Casimir bounds for Ni₈Cu₆ as a 14-site fragment of the honeycomb lattice

Sites 1, 2, 3, 4, 11, 12, 13, 14 are Ni²⁺ (s = 1); sites 5…10 are Cu²⁺ (s = 1/2). H = Σ J Sᵢ·Sⱼ over 15 bonds (model values, cm⁻¹):
J = 20 on 1–6, 2–7, 3–8, 4–9, 6–11, 7–12, 8–13, 9–14
J = 12 on 1–2, 3–4, 11–12, 13–14
J = −10 on 5–6, 7–8, 9–10
Bound E₀, the lowest of its 419,904 energies, by splitting H into solvable pieces.

Bounds are rounded outwards (lower ones down, upper ones up). Gaps, the slack and its shares come from the printed numbers.

If H is a sum of pieces, E₀ is at least the sum of their lowest eigenvalues. S(A) sums the spins on the sites A, so S(A)² = Σ s(s+1) + 2Σ Sᵢ·Sⱼ. Two such spins of sizes a and b, coupled to c (written a ⊗ b → c), have S(A)·S(B) = [c(c+1) − a(a+1) − b(b+1)]/2. Images are under the 8 symmetries generated by (3 13)(4 14) and (1 4)(2 3)(5 10)(6 9)(7 8)(11 14)(12 13).

Minimizing each bond, E₀ ≥ −4×12×1×(1 + 1) − 8×20×(1/2)×(1 + 1) − 3×10×(1/2)×(1/2) = −263.5. That would need S₁·S(2,6) = −2 − 1 = −3, below its minimum −2.5.

A star is a site with some of its neighbours. A linear program shares the couplings among stars:
  12 S₁·S(2,6) ≥ −12×1×(3/2 + 1) = −30; likewise S₄·S(3,9), S₁₁·S(6,12) and S₁₄·S(9,13)
  8 S₆·S(1,11) ≥ −8×(1/2)×(2 + 1) = −12; likewise S₉·S(4,14)
  20 S₇·S(2,12) ≥ −20×(1/2)×(2 + 1) = −30; likewise S₈·S(3,13)
  −10 S₅·S₆ ≥ −10×(1/2)×(1/2) = −2.5; likewise S₉·S₁₀
  −10 S₇·S₈ ≥ −10×(1/2)×(1/2) = −2.5
Pairs in several pieces get their full J: 12 + 8 = 20 on 1–6 (and pairs equivalent by symmetry). So E₀ ≥ −4×30 − 2×12 − 2×30 − 2×2.5 − 2.5 = −211.5.

Any state's mean energy bounds E₀ from above. A collinear state with 2, 3, 5, 6, 9, 10, 12, 13 down satisfies every bond and gives −4×12 − 8×10 − 3×2.5 = −135.5. In a coupled state Sᵢ acts as gᵢS(A) (projection theorem), with g = 1 at first. Joining A to B adds the energy K times the product S(A)·S(B), where K = Σ J gᵢgⱼ over the bonds between them:
  Align S(1,11) to 2: g = 1/2.
  Align S(2,12) to 2: g = 1/2.
  Align S(3,13) to 2: g = 1/2.
  Align S(4,14) to 2: g = 1/2.
  S(4,14) with S₉, 2 ⊗ 1/2 → 3/2: product (3.75 − 6 − 0.75)/2 = −1.5, K = 2×20×(1/2) = 20, energy −30; g scales by (6 − 1.5)/3.75 = 6/5 and −1/5.
  S(4,9,14) with S₈, 3/2 ⊗ 1/2 → 2: product (6 − 3.75 − 0.75)/2 = 0.75, K = 0, energy 0; g scales by (3.75 + 0.75)/6 = 3/4 and 1/4.
  S(1,11) with S₆, 2 ⊗ 1/2 → 3/2: product (3.75 − 6 − 0.75)/2 = −1.5, K = 2×20×(1/2) = 20, energy −30; g scales by (6 − 1.5)/3.75 = 6/5 and −1/5.
  S(1,6,11) with S₇, 3/2 ⊗ 1/2 → 2: product (6 − 3.75 − 0.75)/2 = 0.75, K = 0, energy 0; g scales by (3.75 + 0.75)/6 = 3/4 and 1/4.
  S₅ with S₁₀, 1/2 ⊗ 1/2 → 0: product (0 − 0.75 − 0.75)/2 = −0.75, K = 0, energy 0.
  S(1,6,7,11) with S(2,12), 2 ⊗ 2 → 0: product (0 − 6 − 6)/2 = −6, K = 2×12×(9/20)×(1/2) + 2×20×(1/4)×(1/2) = 10.4, energy −62.4.
  S(3,13) with S(4,8,9,14), 2 ⊗ 2 → 0: product (0 − 6 − 6)/2 = −6, K = 2×12×(9/20)×(1/2) + 2×20×(1/4)×(1/2) = 10.4, energy −62.4.
So E₀ ≤ −2×30 − 2×62.4 = −184.8, with S = 0.

method | certified E₀ | relative gap to −195.78
15 bonds | ≥ −263.50 | 35%
+ 24 stars | ≥ −211.50 | 8.0%
+ mixtures of S(A)², S(B)², S(A)·S(B) on pairs, ≤ 6 connected sites, stars or bicliques (<0.1 s) | ≥ −211.50 | 8.0%
SDP, ⟨O†O⟩ ≥ 0 for O linear in the spins (28 moments, <0.1 s) | ≥ −314.46 | 61%
SDP, O quadratic (741 moments, 0.5 s) | ≥ −197.22 | 0.74%
collinear | ≤ −135.50 | 31%
coupled | ≤ −184.80 | 5.6%
matrix-product state (63 multiplets kept, S = 1, 0.9 s) | ≤ −195.78 | 0

Uncertified ⟨Sᵢ·Sⱼ⟩, averaged over images, in the matrix-product state (coupled state in brackets): −1.621 (−1.350) on 1–2, −0.715 (−0.750) on 1–6, −0.719 (−0.750) on 2–7, 0.134 (0.000) on 5–6, 0.061 (0.000) on 7–8. The last split's slack, −195.78 + 211.5 = 15.72, divides among its pieces by how far their means in that state (from unrounded correlations) exceed their minima:
piece | mean | minimum | share with images
12 S₁·S(2,6) | −28.03 | −30 | 50%
20 S₇·S(2,12) | −28.74 | −30 | 16%
−10 S₅·S₆ | −1.34 | −2.5 | 15%
−10 S₇·S₈ | −0.6 | −2.5 | 12%
8 S₆·S(1,11) | −11.44 | −12 | 7%